# A lower bound that keeps the on-site repulsion, by freezing one spin at a time: two Si–H σ bonds and one lone pair of fluorosilane

Fluorosilane (FH₃Si, SMILES F[SiH3]). Bond lengths in Å: Si–H3, Si–H5 1.45. We keep 6 electrons in 5 atom-centred combinations of RHF/6-31G orbitals, and freeze the other 20. They are 1 = p(F), 2 = sp(Si→H3), 3 = s(H3), 4 = sp(Si→H5), 5 = s(H5). Only the Coulomb integrals (pp|qq) and the larger exchange integrals (pq|pq) are kept, and the mean field of the others is included in h.

H = Σ h_pq E_pq + ½ Σ (pq|rs) (E_pq E_rs − δ_qr E_ps), where E_pq = a†_p↑ a_q↑ + a†_p↓ a_q↓. It is defined by these rounded integrals, in units of 10 millihartree, with h_pq = h_qp and (pq|rs) = (qp|rs) = (rs|pq). Any others are zero.
h11 = −248, h22 = −191, h33 = −184, h44 = −190, h55 = −184, h12 = −8, h13 = 3, h23 = −31, h24 = −7, h25 = −3, h34 = −3, h35 = −2, h45 = −31
(11|11) = 89, (11|22) = 28, (11|33) = 21, (11|44) = 29, (11|55) = 22, (22|22) = 48, (22|33) = 39, (22|44) = 39, (22|55) = 28, (33|33) = 81, (33|44) = 28, (33|55) = 21, (44|44) = 47, (44|55) = 39, (55|55) = 80
(24|24) = 5

Proved bounds are rounded outwards, gaps and percentages come from the printed bounds, and a number after “at most” is rounded up. Means, estimates and other approximate numbers below are rounded one at a time, so a list of them can miss its exact total in the last digit, and one that shows as zero may just be small.

The aim is to bound the lowest energy E of 6 electrons from below, by an argument whose matrices have only one row for each orbital. Write n1 = E_11, T12 = E_12 + E_21 and so on, and |A|² = A†A.

## A trial state

For an upper bound use a Gutzwiller state ψ. Start from the determinant with these molecular orbitals, given as unnormalized combinations of orbitals 1 to 5:
two electrons in each of (50, 3, −3, 0, 0), (0, 37, 50, 2, −1) and (0, 2, −1, 37, 50)
Expand it in occupations of the original orbitals, and multiply each term by g_p for every doubly occupied p, with g = (0.75, 1, 0.65, 1, 0.7).
Summing exactly over its 100 determinants gives, for the occupations and the main hops,
⟨n1⟩ ≈ 1.98, ⟨n2⟩ ≈ 0.94, ⟨n3⟩ ≈ 1.08, ⟨n4⟩ ≈ 0.90, ⟨n5⟩ ≈ 1.10, ⟨T12⟩ ≈ 0.29, ⟨T23⟩ ≈ 1.93, ⟨T24⟩ ≈ 0.15, ⟨T45⟩ ≈ 1.95
The one-electron part of H has the mean −1366.91 and the repulsion 498.52, both rounded up, so E ≤ −868.39.

## Dropping the fluctuations

Measure the charges from round values near their means, δn = n − (2, 0.9, 1.1, 0.9, 1.1), and let W = ½ Σ (pp|qq) δn_p δn_q, summed over all p and q. Each exchange integral contributes ½ (pq|pq)(T_pq² − n_p − n_q) to H. Centre its square in the same way, and let
X = 2.5(T24 − 0.1)²
Then
H − W − X = −700.765 − 15.9 n1 − 9.5 n2 − 10 n3 − 6.9 n4 − 8.6 n5 − 8 T12 + 3 T13 − 31 T23 − 6.5 T24 − 3 T25 − 3 T34 − 2 T35 − 31 T45
Call the matrix of this one-electron operator F. Its eigenvalues, rounded down and checked exactly, are −47.38, −32.84, −16.96, 21.81 and 24.44. The Coulomb matrix (pp|qq) is positive definite, so dropping W and X and filling the lowest levels gives Onsager's bound, E ≥ −700.765 − 2·47.38 − 2·32.84 − 2·16.96 = −895.125.

That is about 26.74 below the upper bound, and ⟨W⟩ in ψ accounts for 20.90 of it, because hopping keeps the charges fluctuating:
⟨δn1²⟩ ≈ 0.02, ⟨δn2²⟩ ≈ 0.40, ⟨δn3²⟩ ≈ 0.39, ⟨δn4²⟩ ≈ 0.41, ⟨δn5²⟩ ≈ 0.41

## How much on-site repulsion can be kept

The next argument can handle on-site terms ½ u_p δn_p², so take as much of them out of W as leaves the rest a sum of squares. Then Σ u_p c_p² can't exceed Σ (pp|qq) c_p c_q for any charges c that add up to zero. The tightest limits from moving one charge between two orbitals, along with the tightest for each orbital, are
u1 + u4 ≤ 78, u2 + u3 ≤ 51, u2 + u4 ≤ 17, u2 + u5 ≤ 72, u4 + u5 ≤ 49
W is smallest on a pattern of charges near c = (0, −4, 1, 4, −1), which gives the limit 16 u2 + u3 + 16 u4 + u5 ≤ 215.
Each unit of u_p gains about ½ ⟨δn_p²⟩, and the estimates here use unrounded values. Equal values can go up to about 6.2, for an estimated gain of 5.1. By this estimate, it is better to spend where the fluctuation is largest for its coefficient in these limits. Within the limits from every possible c, we maximize a weighted sum of the √(u_p + ū), where ū is the limit for equal values. We try weighting by the fluctuations, and then by how fast each u_p raises the next argument's bound, and keep the u with the higher bound. Tuning numerically gives
u = (25, 2, 40, 2, 38), with an estimated gain of 16.7.
With these values, the rest of W is smallest on a pattern of charges near c = (0, −2, 1, 2, −1), which gives the limit 4 u2 + u3 + 4 u4 + u5 ≤ 99.
The δn add up to zero, so eliminate δn5 from W′ = W − ½ Σ u_p δn_p² and complete the square in each of the others in turn. The weights are about 31, 13, 4.5 and 0.53, all positive, so W′ ≥ 0, and dropping it leaves a Hubbard model.

## Freezing one spin at a time

Let z_p = n_p − 1 and s_pσ = 2 a†_pσ a_pσ − 1, which is ±1. Then ½ u_p z_p² = Δ_p (1 + s_p↑ s_p↓), with Δ = u/4. Following Langer and Mattis, give half of this interaction to each spin. The up electrons then move in a potential ±Δ_p that the down electrons set:
K↑ = Σ M_pq (a†_p↑ a_q↑ − ½ δ_pq), with M_pq = f_pq + δ_pq Δ_p s_p↓,
and likewise for K↓. Off the diagonal, f = F. On it, f_pp = F_pp − u_p z̄_p − μ − v_p, where z̄ = z − δn is roughly the mean of z, and μ is a chemical potential, which is tuned, and usually puts zero between the filled and empty eigenvalues of f, or near a half-filled one. The terms v_p z_p are held back to cancel ones that the squares will produce, so v is adjusted to match those, both before and after the squares are rounded. Take
Δ = (6.25, 0.5, 10, 0.5, 9.5)
z̄ = (1, −0.1, 0.1, −0.1, 0.1)
μ = −3
v = (−5.8, 0, −1.2, 0, −0.7)
Then f has the diagonal (−32.1, −6.3, −9.8, −3.7, −8.7). The constant gains tr F + Σ Δ + ½ Σ u z̄² + μ Σ z, and becomes −700.765 − 50.9 + 26.75 + 12.91 − 3 = −715.005. So
H ≥ K↑ + K↓ − 715.005 − 5.8 z1 − 1.2 z3 − 0.7 z5

For two vectors χ and φ, let C = Σ χ_p a_p↑ and B = Σ (Mφ)_p a_p↑. The s_p↓ commute with every a_q↑, so B†B + BB† is just |Mφ|², and the terms with six fermion operators cancel between these two squares:
|wC + B|² + |wC† − B†|² = w² |χ|² + |Mφ|² + w ([C†, B] + [B†, C])
If the χ and φ run over dual bases, the commutators add up to 4K↑. Since s² = 1, |Mφ|² = φ·Qφ + 2 Σ Δ_p φ_p (fφ)_p s_p↓, where Q = f² + Δ². So, dividing by 4w and adding the two spins,
K↑ + K↓ ≥ −Σ (w |χ|² + φ·Qφ/w)/2 − Σ r_p z_p, with r_p = Δ_p Σ φ_p (fφ)_p/w,
where the unlabelled sums run over the basis, and each member has its own w > 0. Call the first sum the cost. The lower triangle of Q, rounded, is
1: 1142
2: 214, 1116
3: 122, 501, 1179
4: 43, 251, 304, 1026
5: 18, 309, 223, 410, 1140

## Choosing the basis

The simplest choice makes χ = φ each orbital in turn, with w = √Q_pp. The cost is then about 33.8 + 33.4 + 34.3 + 32.0 + 33.8 = 167.3, which would give about −882.3 if the terms in z still cancelled. That wastes the off-diagonal part of Q. Replacing the basis vector φ⁽ᵏ⁾ by φ⁽ᵏ⁾ − x φ⁽ʲ⁾, and χ⁽ʲ⁾ by χ⁽ʲ⁾ + x χ⁽ᵏ⁾, keeps the bases dual. To second order it is best at x = Q_jk/(w_j (w_j + w_k)), where it gains Q_jk²/(2 w_j w_k (w_j + w_k)). These are the pairs with a Q_jk that is not rounded to zero, or the twelve largest if there are more, worked out from the unrounded Q.

| j, k | x | estimated gain |
| --- | --- | --- |
| 1, 2 | 0.09 | 0.30 |
| 1, 3 | 0.05 | 0.09 |
| 1, 4 | 0.02 | 0.01 |
| 1, 5 | 0.01 | 0.00 |
| 2, 3 | 0.22 | 1.61 |
| 2, 4 | 0.11 | 0.45 |
| 2, 5 | 0.14 | 0.63 |
| 3, 4 | 0.13 | 0.63 |
| 3, 5 | 0.10 | 0.31 |
| 4, 5 | 0.19 | 1.18 |

No basis can bring the cost below the trace of √Q, which is about 162.7. That is reached when Σ w χχᵀ = √Q, so take the χ from completing squares in √Q, which to first order gives the x above. We choose the basis before the last adjustment of v, and so with a Q slightly different from the one shown. The dual vectors φ form a triangular matrix. Round it to one decimal, move entries below its diagonal by 0.1 where that lowers the cost, and drop those that gain almost nothing. The χ are then the exact duals of the φ, and are shown rounded. Each w is near √(φ·Qφ/|χ|²), and each cost (w |χ|² + φ·Qφ/w)/2 is rounded up.

| φ | χ | φ·Qφ | w | cost |
| --- | --- | --- | --- | --- |
| (1, 0, 0, 0, 0) | (1, 0.1, 0.02, 0.01, 0.01) | 1142.5 | 34 | 33.99 |
| (−0.1, 1, 0, 0, 0) | (0, 1, 0.2, 0.12, 0.124) | 1085 | 32 | 34.07 |
| (0, −0.2, 1, 0, 0) | (0, 0, 1, 0.1, 0.02) | 1023 | 32 | 32.16 |
| (0, −0.1, −0.1, 1, 0) | (0, 0, 0, 1, 0.2) | 948.2 | 30 | 31.41 |
| (0, −0.1, 0, −0.2, 1) | (0, 0, 0, 0, 1) | 977 | 31 | 31.26 |

They give r ≈ (−5.81, 0.01, −1.16, 0.05, −0.67). Since |z_p| ≤ 1, what is left of Σ (v_p − r_p) z_p is at least −0.14. Hence
E ≥ −715.005 − 33.99 − 34.07 − 32.16 − 31.41 − 31.26 − 0.14 = −878.035
which closes 64% of the gap between Onsager's bound and the upper bound.

## Where the slack is

The lower bound is at most 9.65 below the upper bound. Evaluating each nonnegative part in ψ shows where that slack lies.

| part | slack |
| --- | --- |
| W′, the repulsion that was dropped | 4.21 |
| X, the exchange squares | 2.48 |
| the squares of the first row | 1.05 |
| the squares of the second row | 0.70 |
| the squares of the third row | 0.23 |
| the squares of the fourth row | 0.43 |
| the squares of the fifth row | 0.37 |
| rounding, and the leftover terms in z | 0.18 |

## Result

So, rounding outwards, −878.04 ≤ E ≤ −868.39 is proved for this Hamiltonian. The window is 9.65 wide (about 97 millihartree). Diagonalizing in floating point gives E ≈ −868.52, which isn't part of the proof.

# The same method for two Si–H σ bonds and one lone pair of fluorosilane with its Si–H5 bond stretched to 2.00 Å

Fluorosilane (FH₃Si, SMILES F[SiH3]), with its Si–H5 bond stretched from 1.45 to 2.00 Å. Bond lengths in Å: Si–H3 1.45. We keep 6 electrons in 5 atom-centred combinations of RHF/6-31G orbitals, and freeze the other 20. They are 1 = p(F), 2 = sp(Si→H3), 3 = s(H3), 4 = sp(Si→H5), 5 = s(H5). Only the Coulomb integrals (pp|qq) and the larger exchange integrals (pq|pq) are kept, and the mean field of the others is included in h.

H = Σ h_pq E_pq + ½ Σ (pq|rs) (E_pq E_rs − δ_qr E_ps), where E_pq = a†_p↑ a_q↑ + a†_p↓ a_q↓. It is defined by these rounded integrals, in units of 10 millihartree, with h_pq = h_qp and (pq|rs) = (qp|rs) = (rs|pq). Any others are zero.
h11 = −246, h22 = −187, h33 = −182, h44 = −184, h55 = −161, h12 = −8, h13 = 3, h23 = −31, h24 = −7, h25 = −2, h34 = −1, h35 = −1, h45 = −16
(11|11) = 89, (11|22) = 28, (11|33) = 22, (11|44) = 28, (11|55) = 19, (22|22) = 48, (22|33) = 39, (22|44) = 38, (22|55) = 23, (33|33) = 81, (33|44) = 27, (33|55) = 18, (44|44) = 46, (44|55) = 32, (55|55) = 69
(24|24) = 4

The aim is to bound the lowest energy E of 6 electrons from below, by an argument whose matrices have only one row for each orbital.

## A trial state

For an upper bound use a Gutzwiller state ψ. Start from the determinant with these molecular orbitals, given as unnormalized combinations of orbitals 1 to 5:
two electrons in each of (20, 1, −1, 0, 0), (0, 15, 20, 1, −1) and (0, 1, −1, 12, 20)
Expand it in occupations of the original orbitals, and multiply each term by g_p for every doubly occupied p, with g = (0.7, 1, 0.65, 1, 0.45).
Summing exactly over its 100 determinants gives, for the occupations and the main hops,
⟨n1⟩ ≈ 1.98, ⟨n2⟩ ≈ 0.96, ⟨n3⟩ ≈ 1.07, ⟨n4⟩ ≈ 0.93, ⟨n5⟩ ≈ 1.07, ⟨T12⟩ ≈ 0.26, ⟨T23⟩ ≈ 1.92, ⟨T24⟩ ≈ 0.25, ⟨T45⟩ ≈ 1.83
The one-electron part of H has the mean −1296.4087 and the repulsion 473.6682, both rounded up, so E ≤ −822.74.

## Dropping the fluctuations

Measure the charges from round values near their means, δn = n − (2, 0.9, 1.1, 0.9, 1.1), and let W = ½ Σ (pp|qq) δn_p δn_q, summed over all p and q. Each exchange integral contributes ½ (pq|pq)(T_pq² − n_p − n_q) to H. Centre its square in the same way, and let
X = 2(T24 − 0.2)²
Then
H − W − X = −670.25 − 17 n1 − 11.4 n2 − 10.2 n3 − 12.5 n4 − 12.3 n5 − 8 T12 + 3 T13 − 31 T23 − 6.2 T24 − 2 T25 − T34 − T35 − 16 T45
Its eigenvalues, rounded down and checked exactly, are −44.13, −26.9, −18.02, 3.46 and 22.17. The Coulomb matrix (pp|qq) is positive definite, so dropping W and X and filling the lowest levels gives Onsager's bound, E ≥ −670.25 − 2·44.13 − 2·26.9 − 2·18.02 = −848.35.

That is about 25.61 below the upper bound, and ⟨W⟩ in ψ accounts for 18.79 of it, because hopping keeps the charges fluctuating:
⟨δn1²⟩ ≈ 0.02, ⟨δn2²⟩ ≈ 0.40, ⟨δn3²⟩ ≈ 0.39, ⟨δn4²⟩ ≈ 0.32, ⟨δn5²⟩ ≈ 0.31

## How much on-site repulsion can be kept

The next argument can handle on-site terms ½ u_p δn_p², so take as much of them out of W as leaves the rest a sum of squares. Then Σ u_p c_p² can't exceed Σ (pp|qq) c_p c_q for any charges c that add up to zero. The tightest limits from moving one charge between two orbitals, along with the tightest for each orbital, are
u1 + u4 ≤ 79, u2 + u3 ≤ 51, u2 + u4 ≤ 18, u2 + u5 ≤ 71, u4 + u5 ≤ 51
W is smallest on a pattern of charges near c = (0, 4, −1, −4, 1), which gives the limit 16 u2 + u3 + 16 u4 + u5 ≤ 234.
Equal values can go up to about 6.8, for an estimated gain of 4.9. Tuning numerically gives
u = (11, 2, 39, 4, 33), with an estimated gain of 14.0.
With these values, the rest of W is smallest on a pattern of charges near c = (0, 2, −1, −2, 1), which gives the limit 4 u2 + u3 + 4 u4 + u5 ≤ 102.
The δn add up to zero, so eliminate δn5 from W′ = W − ½ Σ u_p δn_p² and complete the square in each of the others in turn. The weights are about 38, 15, 4.9 and 0.73, all positive, so W′ ≥ 0, and dropping it leaves a Hubbard model.

## Freezing one spin at a time

Take
Δ = (2.75, 0.5, 9.75, 1, 8.25)
z̄ = (1, −0.1, 0.1, −0.1, 0.1)
μ = −10
v = (−2.5, 0, −0.4, 0, −0.7)
Then f has the diagonal (−15.5, −1.2, −3.7, −2.1, −4.9). The constant gains tr F + Σ Δ + ½ Σ u z̄² + μ Σ z, and becomes −670.25 − 63.4 + 22.25 + 5.89 − 10 = −715.51. So
H ≥ K↑ + K↓ − 715.51 − 2.5 z1 − 0.4 z3 − 0.7 z5

The lower triangle of Q, rounded, is
1: 321
2: 41, 1069
3: 190, 136, 1081
4: 47, 83, 214, 301
5: 13, 142, 87, 125, 353

## Choosing the basis

The simplest choice makes χ = φ each orbital in turn, with w = √Q_pp. The cost is then about 17.9 + 32.7 + 32.9 + 17.3 + 18.8 = 119.6, which would give about −835.1 if the terms in z still cancelled. That wastes the off-diagonal part of Q. These are the pairs with a Q_jk that is not rounded to zero, or the twelve largest if there are more, worked out from the unrounded Q.

| j, k | x | estimated gain |
| --- | --- | --- |
| 1, 2 | 0.04 | 0.03 |
| 1, 3 | 0.21 | 0.61 |
| 1, 4 | 0.07 | 0.10 |
| 1, 5 | 0.02 | 0.01 |
| 2, 3 | 0.06 | 0.13 |
| 2, 4 | 0.05 | 0.12 |
| 2, 5 | 0.08 | 0.32 |
| 3, 4 | 0.13 | 0.80 |
| 3, 5 | 0.05 | 0.12 |
| 4, 5 | 0.20 | 0.67 |

No basis can bring the cost below the trace of √Q, which is about 117.0. That is reached when Σ w χχᵀ = √Q, so take the χ from completing squares in √Q, which to first order gives the x above.

| φ | χ | φ·Qφ | w | cost |
| --- | --- | --- | --- | --- |
| (1, 0, 0, 0, 0) | (1, 0, 0.2, 0.02, 0) | 320.8 | 18 | 18.28 |
| (0, 1, 0, 0, 0) | (0, 1, 0.1, 0.01, 0.102) | 1069 | 32 | 33.04 |
| (−0.2, −0.1, 1, 0, 0) | (0, 0, 1, 0.1, 0.02) | 1003 | 31 | 31.84 |
| (0, 0, −0.1, 1, 0) | (0, 0, 0, 1, 0.2) | 269 | 16 | 16.73 |
| (0, −0.1, 0, −0.2, 1) | (0, 0, 0, 0, 1) | 300.5 | 17 | 17.34 |

They give r ≈ (−2.49, 0.03, −0.34, 0.05, −0.73). Since |z_p| ≤ 1, what is left of Σ (v_p − r_p) z_p is at least −0.18. Hence
E ≥ −715.51 − 18.28 − 33.04 − 31.84 − 16.73 − 17.34 − 0.18 = −832.92
which closes 60% of the gap between Onsager's bound and the upper bound.

## Where the slack is

The lower bound is at most 10.18 below the upper bound.

| part | slack |
| --- | --- |
| W′, the repulsion that was dropped | 4.83 |
| X, the exchange squares | 1.97 |
| the squares of the first row | 0.75 |
| the squares of the second row | 0.93 |
| the squares of the third row | 0.36 |
| the squares of the fourth row | 0.97 |
| the squares of the fifth row | 0.16 |
| rounding, and the leftover terms in z | 0.20 |
| rounding of the total and of the rows above | 0.01 |

## Result

So −832.92 ≤ E ≤ −822.74 is proved for this Hamiltonian. The window is 10.18 wide (about 102 millihartree). Diagonalizing in floating point gives E ≈ −822.89, which isn't part of the proof.

# The same method for two Si–H σ bonds and one lone pair of fluorosilane with its Si–H5 bond stretched to 3.40 Å

Fluorosilane (FH₃Si, SMILES F[SiH3]), with its Si–H5 bond stretched from 1.45 to 3.40 Å. Bond lengths in Å: Si–H3 1.45. We keep 6 electrons in 5 atom-centred combinations of RHF/6-31G orbitals, and freeze the other 20. They are 1 = p(F), 2 = sp(Si→H3), 3 = s(H3), 4 = sp(Si→H5), 5 = s(H5). Only the Coulomb integrals (pp|qq) and the larger exchange integrals (pq|pq) are kept, and the mean field of the others is included in h.

H = Σ h_pq E_pq + ½ Σ (pq|rs) (E_pq E_rs − δ_qr E_ps), where E_pq = a†_p↑ a_q↑ + a†_p↓ a_q↓. It is defined by these rounded integrals, in units of 10 millihartree, with h_pq = h_qp and (pq|rs) = (qp|rs) = (rs|pq). Any others are zero.
h11 = −242, h22 = −180, h33 = −176, h44 = −167, h55 = −126, h12 = −8, h13 = 2, h23 = −31, h24 = −7, h34 = 1, h45 = −5
(11|11) = 89, (11|22) = 28, (11|33) = 22, (11|44) = 27, (11|55) = 14, (22|22) = 49, (22|33) = 40, (22|44) = 35, (22|55) = 15, (33|33) = 81, (33|44) = 26, (33|55) = 13, (44|44) = 40, (44|55) = 20, (55|55) = 59
(24|24) = 4

The aim is to bound the lowest energy E of 6 electrons from below, by an argument whose matrices have only one row for each orbital.

## A trial state

For an upper bound use a Gutzwiller state ψ. Start from the determinant with these molecular orbitals, given as unnormalized combinations of orbitals 1 to 5:
two electrons in each of (20, 1, −1, 0, 0), (0, 16, 20, 2, −1) and (0, 1, 0, 5, 20)
Expand it in occupations of the original orbitals, and multiply each term by g_p for every doubly occupied p, with g = (0.7, 1, 0.65, 1, 0.1).
Summing exactly over its 100 determinants gives, for the occupations and the main hops,
⟨n1⟩ ≈ 1.98, ⟨n2⟩ ≈ 1.00, ⟨n3⟩ ≈ 1.02, ⟨n4⟩ ≈ 0.95, ⟨n5⟩ ≈ 1.05, ⟨T12⟩ ≈ 0.25, ⟨T23⟩ ≈ 1.91, ⟨T24⟩ ≈ 0.34, ⟨T45⟩ ≈ 1.15
The one-electron part of H has the mean −1200.03 and the repulsion 428.88, both rounded up, so E ≤ −771.15.

## Dropping the fluctuations

Measure the charges from round values near their means, δn = n − (2, 1, 1, 0.9, 1.1), and let W = ½ Σ (pp|qq) δn_p δn_q, summed over all p and q. Each exchange integral contributes ½ (pq|pq)(T_pq² − n_p − n_q) to H. Centre its square in the same way, and let
X = 2(T24 − 0.3)²
Then
H − W − X = −619.975 − 18.8 n1 − 13.5 n2 − 13.8 n3 − 16 n4 − 16.6 n5 − 8 T12 + 2 T13 − 31 T23 − 5.8 T24 + T34 − 5 T45
Its eigenvalues, rounded down and checked exactly, are −45.76, −21.38, −19.44, −11.5 and 19.35. The Coulomb matrix (pp|qq) is positive definite, so dropping W and X and filling the lowest levels gives Onsager's bound, E ≥ −619.975 − 2·45.76 − 2·21.38 − 2·19.44 = −793.135.

That is about 21.99 below the upper bound, and ⟨W⟩ in ψ accounts for 13.75 of it, because hopping keeps the charges fluctuating:
⟨δn1²⟩ ≈ 0.02, ⟨δn2²⟩ ≈ 0.40, ⟨δn3²⟩ ≈ 0.39, ⟨δn4²⟩ ≈ 0.12, ⟨δn5²⟩ ≈ 0.10

## How much on-site repulsion can be kept

The next argument can handle on-site terms ½ u_p δn_p², so take as much of them out of W as leaves the rest a sum of squares. Then Σ u_p c_p² can't exceed Σ (pp|qq) c_p c_q for any charges c that add up to zero. The tightest limits from moving one charge between two orbitals, along with the tightest for each orbital, are
u1 + u4 ≤ 75, u2 + u3 ≤ 50, u2 + u4 ≤ 19, u3 + u4 ≤ 69, u4 + u5 ≤ 59
W is smallest on a pattern of charges near c = (0, 4, −1, −4, 1), which gives the limit 16 u2 + u3 + 16 u4 + u5 ≤ 266.
Equal values can go up to about 7.6, for an estimated gain of 4.0. Tuning numerically gives
u = (0, 1, 43, 9, 16), with an estimated gain of 10.0.
With these values, the rest of W is smallest on a pattern of charges near c = (0, 4, −2, −3, 1), which gives the limit 16 u2 + 4 u3 + 9 u4 + u5 ≤ 307.
The δn add up to zero, so eliminate δn5 from W′ = W − ½ Σ u_p δn_p² and complete the square in each of the others in turn. The weights are about 52, 22, 2.7 and 0.86, all positive, so W′ ≥ 0, and dropping it leaves a Hubbard model.

## Freezing one spin at a time

Take
Δ = (0, 0.25, 10.75, 2.25, 4)
z̄ = (1, 0, 0, −0.1, 0.1)
μ = −15
v = (0, 0, −0.3, 0.2, −0.8)
Then f has the diagonal (−3.8, 1.5, 1.5, −0.3, −2.4). The constant gains tr F + Σ Δ + ½ Σ u z̄² + μ Σ z, and becomes −619.975 − 78.7 + 17.25 + 0.125 − 15 = −696.3. So
H ≥ K↑ + K↓ − 696.3 − 0.3 z3 + 0.2 z4 − 0.8 z5

The lower triangle of Q, rounded, is
1: 82
2: −44, 1061
3: 243, −115, 1084
4: 48, −38, 181, 65
5: 0, 29, −5, 14, 47

## Choosing the basis

The simplest choice makes χ = φ each orbital in turn, with w = √Q_pp. The cost is then about 9.1 + 32.6 + 32.9 + 8.0 + 6.8 = 89.4, which would give about −785.7 if the terms in z still cancelled. That wastes the off-diagonal part of Q. These are the pairs with a Q_jk that is not rounded to zero, or the twelve largest if there are more, worked out from the unrounded Q.

| j, k | x | estimated gain |
| --- | --- | --- |
| 1, 2 | −0.12 | 0.08 |
| 1, 3 | 0.64 | 2.36 |
| 1, 4 | 0.31 | 0.94 |
| 2, 3 | −0.05 | 0.09 |
| 2, 4 | −0.03 | 0.07 |
| 2, 5 | 0.02 | 0.05 |
| 3, 4 | 0.13 | 1.51 |
| 3, 5 | 0.00 | 0.00 |
| 4, 5 | 0.11 | 0.11 |

No basis can bring the cost below the trace of √Q, which is about 84.0. That is reached when Σ w χχᵀ = √Q, so take the χ from completing squares in √Q, which to first order gives the x above.

| φ | χ | φ·Qφ | w | cost |
| --- | --- | --- | --- | --- |
| (1, 0, 0, 0, 0) | (1, −0.2, 1, 0.3, −0.04) | 82.4 | 6.2 | 13.26 |
| (0.2, 1, 0, 0, 0) | (0, 1, 0, 0, 0) | 1047 | 32 | 32.36 |
| (−1, 0, 1, 0, 0) | (0, 0, 1, 0.1, 0.02) | 679.5 | 26 | 26.21 |
| (−0.2, 0, −0.1, 1, 0) | (0, 0, 0, 1, 0.2) | 33.1 | 5.6 | 5.87 |
| (0.1, 0, 0, −0.2, 1) | (0, 0, 0, 0, 1) | 42.8 | 6.5 | 6.55 |

They give r ≈ (0.00, 0.00, −0.29, 0.18, −0.86). Since |z_p| ≤ 1, what is left of Σ (v_p − r_p) z_p is at least −0.09. Hence
E ≥ −696.3 − 13.26 − 32.36 − 26.21 − 5.87 − 6.55 − 0.09 = −780.64
which closes 57% of the gap between Onsager's bound and the upper bound.

## Where the slack is

The lower bound is at most 9.49 below the upper bound.

| part | slack |
| --- | --- |
| W′, the repulsion that was dropped | 3.71 |
| X, the exchange squares | 1.97 |
| the squares of the first row | 0.46 |
| the squares of the second row | 1.00 |
| the squares of the third row | 0.82 |
| the squares of the fourth row | 0.95 |
| the squares of the fifth row | 0.45 |
| rounding, and the leftover terms in z | 0.11 |
| rounding of the total and of the rows above | 0.02 |

## Result

So −780.64 ≤ E ≤ −771.15 is proved for this Hamiltonian. The window is 9.49 wide (about 95 millihartree). Diagonalizing in floating point gives E ≈ −771.31, which isn't part of the proof.